Ground state of a quantum tree with five Dirichlet ends

The wires are AC, HO of length 1; DE, FI, GJ, IK, AO, HO of length 2; AB, CD, CF, FG, GH, DO, IO of length 3. On each, the Hamiltonian is −d²/dx². At an end marked O, ψ = 0. At the vertices A to K, ψ is continuous and its outgoing slopes add up to zero. Bound the lowest level λ₁.

Bounds are rounded outwards (lower ones down, upper ones up), and the tabulated energies are rounded up. Gaps come from the printed bounds.

The total length is 35, and cutting AB, DE, GJ or IK would isolate a part from O, so rearrangement onto an interval with one free end gives λ₁ ≥ π²/4900 ≥ 0.00201.

The torsion function w solves −w″ = 1. Its vertex values, named after the vertices, obey Σ(own − neighbour's)/ℓ = Σℓ/2, summed over a vertex's wires, of lengths ℓ:

11A − 2B − 6C = 18
−2A + 2B = 9
−6A + 10C − 2D − 2F = 21
−2C + 7D − 3E = 24
−D + E = 2
−2C + 7F − 2G − 3I = 24
−2F + 7G − 2H − 3J = 24
−2G + 11H = 18
−3F + 8I − 3K = 21
−G + J = 2
−I + K = 2

So (A, B, C, D, E, F, G, H, I, J, K) = (1834, 2329, 2256, 1953, 2173, 2670, 2475, 630, 2196, 2695, 2416)/110.

wire | ℓ | w, with x from the first end | maximum | ∫w | ∫w²
AB | 3 | 917/55 + 3x − x²/2 | 21.17 at B | 59.02 | 1166.4
AC | 1 | 917/55 + 477x/110 − x²/2 | 20.51 at C | 18.67 | 350.0
CD | 3 | 1128/55 + 32x/55 − x²/2 | 20.68 at x = 32/55 | 59.65 | 1188.1
CF | 3 | 1128/55 + 303x/110 − x²/2 | 24.30 at x = 303/110 | 69.42 | 1610.4
DE | 2 | 1953/110 + 2x − x²/2 | 19.75 at E | 38.18 | 729.4
FG | 3 | 267/11 + 10x/11 − x²/2 | 24.69 at x = 10/11 | 1593/22 | 1748.8
FI | 2 | 267/11 − 127x/110 − x²/2 | 267/11 at F | 44.90 | 1011.3
GH | 3 | 45/2 − 45x/11 − x²/2 | 45/2 at G | 981/22 | 733.5
GJ | 2 | 45/2 + 2x − x²/2 | 49/2 at J | 143/3 | 1136.8
IK | 2 | 1098/55 + 2x − x²/2 | 21.96 at K | 42.59 | 907.8
AO | 2 | 917/55 − 807x/110 − x²/2 | 16.67 at A | 17.34 | 196.7
DO | 3 | 1953/110 − 243x/55 − x²/2 | 17.75 at D | 28.88 | 357.2
HO | 2 | 63/11 − 41x/22 − x²/2 | 63/11 at H | 211/33 | 26.0
HO | 1 | 63/11 − 115x/22 − x²/2 | 63/11 at H | 2.95 | 11.4
IO | 3 | 1098/55 − 567x/110 − x²/2 | 19.96 at I | 32.20 | 445.5

For a positive function, the least value of −w″/w is a lower bound (Barta), so λ₁ ≥ 1/max w ≥ 0.04050. As a trial state, w gives λ₁ ≤ ∫w/∫w² ≈ 584.9/11619, at most 0.05034.

Grounding one more vertex (ψ = 0 there) gives a lowest level of at most λ₂. The new torsion function peaks at 21.16 for A, 23.20 for B, 19.00 for C, 22.60 for D, 23.48 for E, 149/10 for F, 18.45 for G, 22.76 for H, 18.04 for I, 19.62 for J and 21.08 for K. With F grounded it has A = 51/5, B = 147/10, C = 54/5, D = 129/10, E = 149/10, G = 183/20, H = 33/10, I = 27/5, J = 223/20, K = 37/5 and peaks at E, so Barta gives λ₂ ≥ 0.0671.

With more digits, the energy of w is 584.858/11619.2 ≈ 0.050335, and its variance is 35/11619.2 − 0.050335² ≈ 0.0004786. Temple's bound is 0.050335 − 0.0004786/(0.0671 − 0.050335), so λ₁ ≥ 0.02178, no better than Barta's 0.04050. Each further step solves −v″ = w and replaces w by v. The table gives its energy and variance, and Temple's bound both with λ₂ ≥ 0.0671 and with λ₂ ≥ 0.0951, which an exact count of levels proves.

step | upper | variance | lower, with 0.0671 | with 0.0951 | smaller gap/upper | time so far
1 | 0.05034 | 0.0004786 | 0.02178 | 0.03964 | 21% | <1 ms
2 | 0.049745 | 4.064×10⁻⁶ | 0.049510 | 0.049655 | 0.18% | 3 ms
3 | 0.049702 | 6.9×10⁻⁷ | 0.049662 | 0.049686 | 0.032% | 5 ms
4 | 0.0496911 | 1.82×10⁻⁷ | 0.0496806 | 0.0496870 | 0.0083% | 8 ms